Weighted clusters for a compass-type model on the doubly decorated tungsten carbide net, K = (1, 1)

Spins 1/2 with Pauli matrices σ = (X, Y, Z) sit on the infinite tungsten carbide net with two extra sites in a row on every bond. Its 3D cell has 14 sites (A1, A2, B1 to B12), and B12(−1,0,1) is B12 shifted by (−1,0,1) cells. Each cell's 18 bonds form two symmetry classes:
class 1, K₁ = 1: x-bonds A1–B2, A1–B4, A1–B12(−1,0,1), A2–B5, A2–B6, A2–B7; y-bonds A1–B1, A1–B3, A1–B8, A2–B9, A2–B10, A2–B11 (making six-arm stars)
class 2, K₂ = 1: z-bonds B1–B5, B2–B10(0,0,1), B3–B6(0,1,0), B4–B9(0,1,1), B7–B8(1,0,0), B11–B12 (making dimers)
H = Σ K σᵞᵢσᵞⱼ counts each bond once. Here γ is the bond's own axis. Bound the ground-state energy per site, e.

Bounds are rounded outwards (lower ones down, upper ones up). Gaps and percentages come from the printed numbers.

Let k₁, k₂ be the means of ⟨σᵞσᵞ⟩ over each class. Then e = (6/7)k₁ + (3/7)k₂. A symmetry that permutes the bonds' axes permutes X, Y and Z with them, by a rotation that includes time reversal if the permutation is odd. A site's half of its bonds splits by axis into anticommuting sums, with norms (1.5, 1.5) at A1 and (0.5, 0.5) at B1. Their squares add, so e ≥ −(1/7)√(1.5² + 1.5²) − (6/7)√(0.5² + 0.5²) ≥ −0.9092.

Any state bounds e from above. These repeat a unit along the given cell vectors, perhaps with commuting or disjoint gates on top, so that interval arithmetic can evaluate them on the infinite lattice.
optimized unit | repeated by | e ≤
14 unentangled spins | (1,0,0) (0,1,0) (0,0,1) | −0.6428
14 spins with 18 commuting gates exp(−iθSᶻSᶻ), one a bond, in local axes | (1,0,0) (0,1,0) (0,0,1) | −0.7530
one 16-site and one 12-site cluster | (1,1,−1) (1,0,0) (0,1,1) | −0.7504
one 16-site and one 12-site cluster joined by four 4-site and one 2-site gate | (1,1,−1) (1,0,0) (0,1,1) | −0.7624

For Anderson's cluster bound, spread one cell's total couplings, 12 for k₁ and 6 for k₂, over the matching terms in a cluster, to make an operator W. Averaged over its symmetry copies, ⟨W⟩ = 14e in the ground state, so e ≥ λ/14 for its lowest eigenvalue λ. The weights can be tuned, and other terms added with weights that cancel over equivalent places, since neither changes that average. These are six of 45 clusters tried with tuned weights, each the best trade-off of bound and simplicity in its size range, except IV, picked as a weaker contrast:
I, B1 with its two neighbours and two further sites: B1, B5, A1, B2, B10(0,0,1)
II, a class-1 bond with three of its six neighbours and two further sites: A1, B2, B10(0,0,1), B3, B8, B6(0,1,0), B7(−1,0,0)
III, a class-1 bond with four of its six neighbours and three further sites: A1, B2, B1, B10(0,0,1), B5, B4, B12(−1,0,1), B9(0,1,1), B11(−1,0,1)
IV, a class-2 bond with its two neighbours and six further sites: B1, B5, A1, A2, B2, B10, B3, B6, B7, B8
V, a class-1 bond with five of its six neighbours and four further sites: A1, B2, B10(0,0,1), B4, B12(−1,0,1), B3, B8, B9(0,1,1), B11(−1,0,1), B6(0,1,0), B7(−1,0,0)
VI, A1 with its six neighbours and six further sites: A1, B1, B2, B3, B4, B8, B12(−1,0,1), B5, B6(0,1,0), B7(−1,0,0), B10(0,0,1), B9(0,1,1), B11(−1,0,1)

The table has certified lower bounds on e, with the number of free weights in brackets. The gap is from a row's best bound to the best trial state's energy, relative to that energy's magnitude, 0.7624.
cluster | sites | bonds by class | equal weights | tuned weights | added pair terms | added four-site terms | gap | seconds
I | 5 | 2+2 | −0.8572 | none free | −0.8572 (1) | none free | 12% | <0.1
II | 7 | 3+3 | −0.8513 | −0.8383 (2) | −0.8383 (15) | −0.8229 (65) | 7.9% | 0.4
III | 9 | 4+4 | −0.8625 | −0.8284 (4) | −0.8284 (41) | not run | 8.7% | 0.4
IV | 10 | 8+1 | −0.9523 | −0.8437 (2) | −0.8336 (11) | not run | 9.3% | 0.9
V | 11 | 5+5 | −0.8140 | −0.8056 (4) | −0.8052 (62) | not run | 5.6% | 6
VI | 13 | 6+6 | −0.7941 | none free | −0.7941 (1) | not run | 4.2% | 8
The 7 sites of II beat the 10 of IV by 0.0107.

Number the sites of VI from 1 to 13. Equal weights put 2 for k₁ on 1–2, 1–3, 1–4, 1–5, 1–6, 1–7; 1 for k₂ on 2–8, 3–11, 4–9, 5–12, 6–10, 7–13. Interval Cholesky factorization proves W ≥ −11.1163, so e ≥ −0.7941.

So −0.7941 ≤ e ≤ −0.7624, which is 0.1196 to 0.1513 below the unentangled state's −0.6428. Diagonalizing 14 sites with periods (1,0,0) (0,1,0) (0,0,1) gives an uncertified −0.7940.
uncertified mean | optimum of cluster VI | best trial state | difference × coefficient in e
k₁ | −0.5723 | −0.5706 | 0.0015
k₂ | −0.7081 | −0.6377 | 0.0302
The last column adds up to 0.0317, which is cluster VI's gap.

Retuning cluster V, without added terms, at other values of K₂ gives these bounds, beside its uncertified means:
K₂ | e ≥ | k₁ | k₂
0.25 | −0.6231 | −0.69 | −0.31
0.5 | −0.6696 | −0.65 | −0.53
0.75 | −0.7331 | −0.61 | −0.64
1.25 | −0.8839 | −0.56 | −0.75
1.5 | −0.9662 | −0.54 | −0.78
2 | −1.1394 | −0.50 | −0.83
Used as a trial state at another K₂, the original ground state has energy e + ((3/7)k₂)(K₂ − 1), which can't be below that row's bound. Since e ≤ −0.7624, K₂ = 2 gives k₂ ≥ (−1.1394 + 0.7624)/(3/7) ≥ −0.880 and K₂ = 0.25 gives k₂ ≤ (−0.6231 + 0.7624)/(−9/28) ≤ −0.433.